Building Bazley's bound for ¹A′, ³A′ and ³A″ in He₂H³⁺ (isosceles triangle with apex angle 120°, R = 2.5 bohr)

Two electrons move in the continuum around fixed nuclei: He(1) and H are each a distance R from He(2), at an angle of 120°, where R = 2.5. In atomic units Ĥ = h₁ + h₂ + 1/r₁₂, with h = −∇²/2 − 2/r_He(1) − 2/r_He(2) − 1/r_H. Energies omit the nuclear repulsion, 2/2.5 + 4/2.5 + 2/4.33 ≈ 2.862. The point group is Cs, with He(1) at (1.80, 0, 0), He(2) at (−0.62, −0.60, 0) and H at (−2.36, 1.20, 0). In each of the sectors ¹A′ (totally symmetric), ³A′ and ³A″ (transforming like z), the levels are E₀ ≤ E₁ ≤ …, with each multiplet counted once. Which configurations carry the lower bound on E₀?

Bounds are rounded outwards (lower ones down, upper ones up), and M's diagonal is rounded up with a margin. Gaps and percentages come from the printed numbers.

The states of h below −0.616 are counted by the eigenvalues above 1 of its Birman–Schwinger kernel. Expanding that in 1950 Sturmians, with a bound on the rest, shows that eigenvalue number 28 is at most 0.987, so there are only 27: 18×a′ + 9×a″. Gaussian orbitals |i⟩ approximate those, and 7×a′ + 2×a″ more, marked °, allow for correlation. Bounds on their residuals prove h ≥ Σ eᵢ|i⟩⟨i| − 0.616(1 − P), where P projects on all 36. These are the main ones used below, with their radius about the centre of charge, their mean inverse distance from each kind of centre (which shows where they sit) and their e:

orbital | √⟨r²⟩ | ⟨1/r_He(1)⟩ | ⟨1/r_He(2)⟩ | ⟨1/r_H⟩ | e
1a′ | 1.29 | 0.65 | 1.71 | 0.37 | −3.2539
2a′ | 1.85 | 1.76 | 0.72 | 0.27 | −3.0109
3a′ | 2.44 | 0.30 | 0.55 | 0.93 | −1.8022
1a″ | 2.14 | 0.46 | 0.56 | 0.32 | −1.5840
4a′ | 2.0 | 0.60 | 0.62 | 0.39 | −1.5683
5a′ | 2.5 | 0.54 | 0.58 | 0.35 | −1.4685
6a′ | 2.9 | 0.43 | 0.44 | 0.33 | −1.2740
2a″ | 2.8 | 0.48 | 0.43 | 0.32 | −1.2164
7a′ | 3.4 | 0.51 | 0.38 | 0.24 | −1.1734
3a″ | 3.2 | 0.31 | 0.38 | 0.33 | −1.0285
4a″ | 4.1 | 0.28 | 0.34 | 0.26 | −0.8906
17a′ | 5.7 | 0.27 | 0.23 | 0.18 | −0.6722
10a″° | 3.1 | 0.43 | 0.78 | 0.30 | −0.4409
25a′° | 3.6 | 1.10 | 0.60 | 0.24 | −0.1823

Without repulsion a configuration has its bare energy, the sum of its e. A state with an electron outside P is only known to lie above −3.2539 − 0.616 = −3.8699, a ceiling on every bound from these orbitals. Bazley's projection restores part of the repulsion: by Cauchy–Schwarz, 1/r₁₂ is at least the operator that is (Q r₁₂ Q)⁻¹ on a set Q of configurations and 0 elsewhere, so that replacement lowers every level. A bound is set either by an eigenvalue of the matrix inside Q or by something left outside. Q starts from the lowest configuration. Each later step adds the lowest one outside if that holds the bound down, and otherwise the one that gains most at that step. The first few give a certificate: with their bare energies D on a diagonal and a rounded matrix M ≥ Q r₁₂ Q, completing squares in D + M⁻¹ − x leaves as many negative ones as there are eigenvalues below x. That is done with the exact M⁻¹ and shown rounded, without terms under 0.0005, and rounding M and x can leave it a little below the table's row for the same configurations. The conclusions use each table's last row, and not these short certificates.

¹A′ has 25·26/2 (a′⊗a′) + 11·12/2 (a″⊗a″) = 391 configurations. From above, 256 correlated Gaussians give −5.8732, which leaves 0.6346 to recover from bare (1a′)².

added to Q | its bare energy | bound set by | E₀ ≥ | recovered
(1a′)² | −3.2539 − 3.2539 = −6.5078 | 1a′ 2a′ | −6.2648 | 38.3%
1a′ 2a′ | −3.2539 − 3.0109 = −6.2648 | (2a′)² | −6.0218 | 76.6%
(2a′)² | −3.0109 − 3.0109 = −6.0218 | Q's matrix | −5.9271 | 91.5%
1a′ 6a′ | −3.2539 − 1.2740 = −4.5279 | Q's matrix | −5.9233 | 92.1%
1a′ 4a′ | −3.2539 − 1.5683 = −4.8222 | Q's matrix | −5.9202 | 92.6%
1a′ 3a′ | −3.2539 − 1.8022 = −5.0561 | Q's matrix | −5.9187 | 92.8%
1a′ 25a′° | −3.2539 − 0.1823 = −3.4362 | Q's matrix | −5.9179 | 93.0%
all 391 |  | Q's matrix | −5.9026 | 95.4%

For the first four, with x = −5.924:

rows of M | rows of M⁻¹, to four decimals | diagonal of D + M⁻¹ − x
1.472  −0.501  0.428  −0.216 | 0.7919  0.1778  −0.1549  0.0476 | 0.2081
−0.501  1.726  −0.543  0.119 | 0.1778  0.6926  0.1934  −0.0113 | 0.3518
0.428  −0.543  1.548  −0.053 | −0.1549  0.1934  0.7565  −0.0055 | 0.6587
−0.216  0.119  −0.053  2.979 | 0.0476  −0.0113  −0.0055  0.3395 | 1.7356

The quadratic form is about 1.736(v₄ + 0.027v₁ − 0.007v₂ − 0.003v₃)² + 0.659(v₃ − 0.235v₁ + 0.294v₂)² + 0.295(v₂ + 0.758v₁)² + 0.0009v₁². Outside Q nothing is below 1a′ 3a′ at −5.0561, so E₀ ≥ −5.924, against the table's −5.9233. Ignoring everything outside Q, (1a′)² alone, with its own ⟨r₁₂⟩, would give the false −6.5078 + 1/1.471 ≈ −5.828. Using only M's diagonal would give −5.828, which is 0.0452 above the upper bound.

³A′ has 25·24/2 (a′⊗a′) + 11·10/2 (a″⊗a″) = 355 configurations. From above, 256 correlated Gaussians give −5.8291, which leaves 0.4357 to recover from bare 1a′ 2a′.

added to Q | its bare energy | bound set by | E₀ ≥ | recovered
1a′ 2a′ | −3.2539 − 3.0109 = −6.2648 | Q's matrix | −5.8775 | 88.9%
2a′ 4a′ | −3.0109 − 1.5683 = −4.5792 | Q's matrix | −5.8717 | 90.2%
1a′ 7a′ | −3.2539 − 1.1734 = −4.4273 | Q's matrix | −5.8700 | 90.6%
2a′ 6a′ | −3.0109 − 1.2740 = −4.2849 | Q's matrix | −5.8686 | 90.9%
1a′ 25a′° | −3.2539 − 0.1823 = −3.4362 | Q's matrix | −5.8676 | 91.2%
1a′ 17a′ | −3.2539 − 0.6722 = −3.9261 | Q's matrix | −5.8668 | 91.3%
2a′ 5a′ | −3.0109 − 1.4685 = −4.4794 | Q's matrix | −5.8660 | 91.5%
all 355 |  | Q's matrix | −5.8558 | 93.9%

For the first three, with x = −5.872:

rows of M | rows of M⁻¹, to four decimals | diagonal of D + M⁻¹ − x
2.59  −0.36  −0.24 | 0.3957  0.0526  0.0242 | 0.0029
−0.36  2.60  0.23 | 0.0526  0.3939  −0.0228 | 1.6867
−0.24  0.23  3.42 | 0.0242  −0.0228  0.2956 | 1.7403

The quadratic form is about 1.740(v₃ + 0.014v₁ − 0.013v₂)² + 1.686(v₂ + 0.031v₁)² + 0.0009v₁². Outside Q nothing is below 1a′ 3a′ at −5.0561, so E₀ ≥ −5.872, against the table's −5.8700.

³A″ has 25·11 (a′⊗a″) = 275 configurations. From above, 256 correlated Gaussians give −4.3764, which leaves 0.4615 to recover from bare 1a′ 1a″.

added to Q | its bare energy | bound set by | E₀ ≥ | recovered
1a′ 1a″ | −3.2539 − 1.5840 = −4.8379 | 2a′ 1a″ | −4.5949 | 52.7%
2a′ 1a″ | −3.0109 − 1.5840 = −4.5949 | 1a′ 2a″ | −4.4703 | 79.7%
1a′ 2a″ | −3.2539 − 1.2164 = −4.4703 | Q's matrix | −4.4199 | 90.6%
1a′ 4a″ | −3.2539 − 0.8906 = −4.1445 | Q's matrix | −4.4143 | 91.8%
1a′ 10a″° | −3.2539 − 0.4409 = −3.6948 | Q's matrix | −4.4113 | 92.4%
2a′ 2a″ | −3.0109 − 1.2164 = −4.2273 | Q's matrix | −4.4084 | 93.1%
1a″ 6a′ | −1.5840 − 1.2740 = −2.8580 | Q's matrix | −4.4060 | 93.6%
all 275 |  | Q's matrix | −4.3936 | 96.3%

For the first four, with x = −4.418:

rows of M | rows of M⁻¹, to four decimals | diagonal of D + M⁻¹ − x
2.40  −0.13  −0.18  −0.50 | 0.4318  0.0255  0.0300  0.0550 | 0.0119
−0.13  2.59  −0.31  −0.01 | 0.0255  0.3926  0.0437  0.0045 | 0.2157
−0.18  −0.31  2.89  −0.02 | 0.0300  0.0437  0.3526  0.0057 | 0.3003
−0.50  −0.01  −0.02  3.94 | 0.0550  0.0045  0.0057  0.2608 | 0.5343

The quadratic form is about 0.534(v₄ + 0.103v₁ + 0.008v₂ + 0.011v₃)² + 0.300(v₃ + 0.098v₁ + 0.145v₂)² + 0.209(v₂ + 0.099v₁)² + 0.0013v₁². Outside Q nothing is below 1a′ 3a″ at −4.2824, so E₀ ≥ −4.418, against the table's −4.4143.

Taking out of the full Q every configuration with an orbital of one symmetry lowers the bounds by:

orbitals | ¹A′ | ³A′ | ³A″
a′ | 0.6052 (to bare (1a′)²) | 0.4090 (to bare 1a′ 2a′) | 0.4443 (to bare 1a′ 1a″)
a″ | 0.0018 | 0.0005 | 0.4443 (to bare 1a′ 1a″)

The full bounds took 27 s. In the vector that attains each (uncertified), the slack comes from the projected repulsion and from replacing h by e. Those two parts reach from the unrounded bound up to that vector's own true energy, and so need not add up to the gap to the Gaussians' upper bound. That gap is also given relative to the ionization energy (the ion's ground energy, from a separate trial function, less this level's upper bound: −3.243 + 5.873 = 2.630 for ¹A′, −3.243 + 5.829 = 2.586 for ³A′, −3.243 + 4.376 = 1.133 for ³A″).

sector | leading weights | true − projected repulsion | ⟨h₁ + h₂⟩ − bare | gap
¹A′ | (1a′)² 0.528, 1a′ 2a′ 0.341, (2a′)² 0.126 | 0.4595 − 0.4526 = 0.0069 | 0.0241 | 0.0294 (1.1%)
³A′ | 1a′ 2a′ 0.996, 2a′ 4a′ 0.0013, 1a′ 7a′ 0.00032 | 0.4047 − 0.4027 = 0.0020 | 0.0253 | 0.0267 (1.0%)
³A″ | 1a′ 1a″ 0.942, 1a′ 4a″ 0.014, 2a′ 2a″ 0.014 | 0.4175 − 0.4105 = 0.0070 | 0.0127 | 0.0172 (1.5%)